Euler–Rayleigh sums for a finite-range well in three dimensions

(a) A particle in three dimensions has H = p² − λv, with ħ = 1, v = 2 − r for r < 1 and v = 0 beyond. Enclose the coupling λ₁ above which it has a negative level with angular momentum ℓ = 2. Also bound the next such coupling λ₂ with the same symmetry.
(b) As in (a), with ℓ = 3.

Bounds are rounded outwards (lower ones down, upper ones up). Gaps and percentages come from the rounded numbers as printed.

(a) Writing ψ = r²Yf(r), with Y a spherical harmonic, makes f a radial function in 7 dimensions, with ∇²f = f″ + 6f′/r and weight r⁶. At zero energy f ∝ 1/r⁵ outside, so f′(1) = −5f(1). The regular solution of −∇²f = λvf is Σ(−λ)ᵏfₖ, with f₀ = 1, and each rⁿ in vfₖ puts rⁿ⁺²/((n + 2)(n + 7)) into fₖ₊₁. With cₖ = fₖ(1) + fₖ′(1)/5, Σ(−λ)ᵏcₖ is entire of order ½ and equals Π(1 − λ/λⱼ). Newton's identities give sₖ = Σλⱼ⁻ᵏ, and sₖ^(−1/k) < λ₁ < sₖ₋₁/sₖ.

Order 1:
  f₁ = r²/7 − r³/24
  c₁ = 1/5 − 1/15 = 2/15
  s₁ = c₁ = 2/15
so λ₁ ≥ 7.5.

Order 2:
  f₂ = r⁴/126 − 19r⁵/4200 + r⁶/1584
  c₂ = 1/70 − 19/2100 + 1/720 = 167/25200
  s₂ = c₁s₁ − 2c₂ = 4/225 − 167/12600 = 19/4200
so λ₁ ≥ 14.8 and λ₁ ≤ 29.5.

Order 3:
  f₃ = r⁶/4158 − 107r⁷/529200 + 401r⁸/7207200 − r⁹/199584
  c₃ = 1/1890 − 107/220500 + 401/2772000 − 1/71280 = 30469/174636000
  s₃ = c₁s₂ − c₂s₁ + 3c₃ = 19/31500 − 167/189000 + 30469/58212000 = 943/3880800
so λ₁ ≥ 16.02 and λ₁ ≤ 18.62.

So 16.02 ≤ λ₁ ≤ 18.62, a gap of 16% of λ₁ itself. Numerically (uncertified) λ₁ ≈ 16.359. On the same scale the lower bounds 7.50, 14.80 and 16.02 miss it by 54%, 9.5% and 2.1%, and the upper bounds 29.50 and 18.62 by 80% and 14%.

Removing the first term from s₂, which works best, gives λ₂ ≥ (19/4200 − 1/18.62²)^(−1/2) ≥ 24.6, against about 43.3 (uncertified).

(b) Writing ψ = r³Yf(r), with Y a spherical harmonic, makes f a radial function in 9 dimensions, with ∇²f = f″ + 8f′/r and weight r⁸. At zero energy f ∝ 1/r⁷ outside, so f′(1) = −7f(1). The regular solution of −∇²f = λvf is Σ(−λ)ᵏfₖ, with f₀ = 1, and each rⁿ in vfₖ puts rⁿ⁺²/((n + 2)(n + 9)) into fₖ₊₁. With cₖ = fₖ(1) + fₖ′(1)/7, Σ(−λ)ᵏcₖ is entire of order ½ and equals Π(1 − λ/λⱼ).

Order 1:
  f₁ = r²/9 − r³/30
  c₁ = 1/7 − 1/21 = 2/21
  s₁ = c₁ = 2/21
so λ₁ ≥ 10.5.

Order 2:
  f₂ = r⁴/198 − 2r⁵/675 + r⁶/2340
  c₂ = 1/126 − 8/1575 + 1/1260 = 23/6300
  s₂ = c₁s₁ − 2c₂ = 4/441 − 23/3150 = 13/7350
so λ₁ ≥ 23.7 and λ₁ ≤ 53.9.

Order 3:
  f₃ = r⁶/7722 − 163r⁷/1455300 + 67r⁸/2106000 − r⁹/336960
  c₃ = 1/4158 − 163/727650 + 67/982800 − 1/147420 = 17681/227026800
  s₃ = c₁s₂ − c₂s₁ + 3c₃ = 13/77175 − 23/66150 + 17681/75675600 = 1921/35315280
so λ₁ ≥ 26.39 and λ₁ ≤ 32.52.

So 26.39 ≤ λ₁ ≤ 32.52, a gap of 22% of λ₁ itself. Numerically (uncertified) λ₁ ≈ 27.343. On the same scale the lower bounds 10.50, 23.70 and 26.39 miss it by 62%, 13% and 3.5%, and the upper bounds 53.90 and 32.52 by 97% and 19%.

Removing the first term from s₂, which works best, gives λ₂ ≥ (13/7350 − 1/32.52²)^(−1/2) ≥ 34.8, against about 61.2 (uncertified).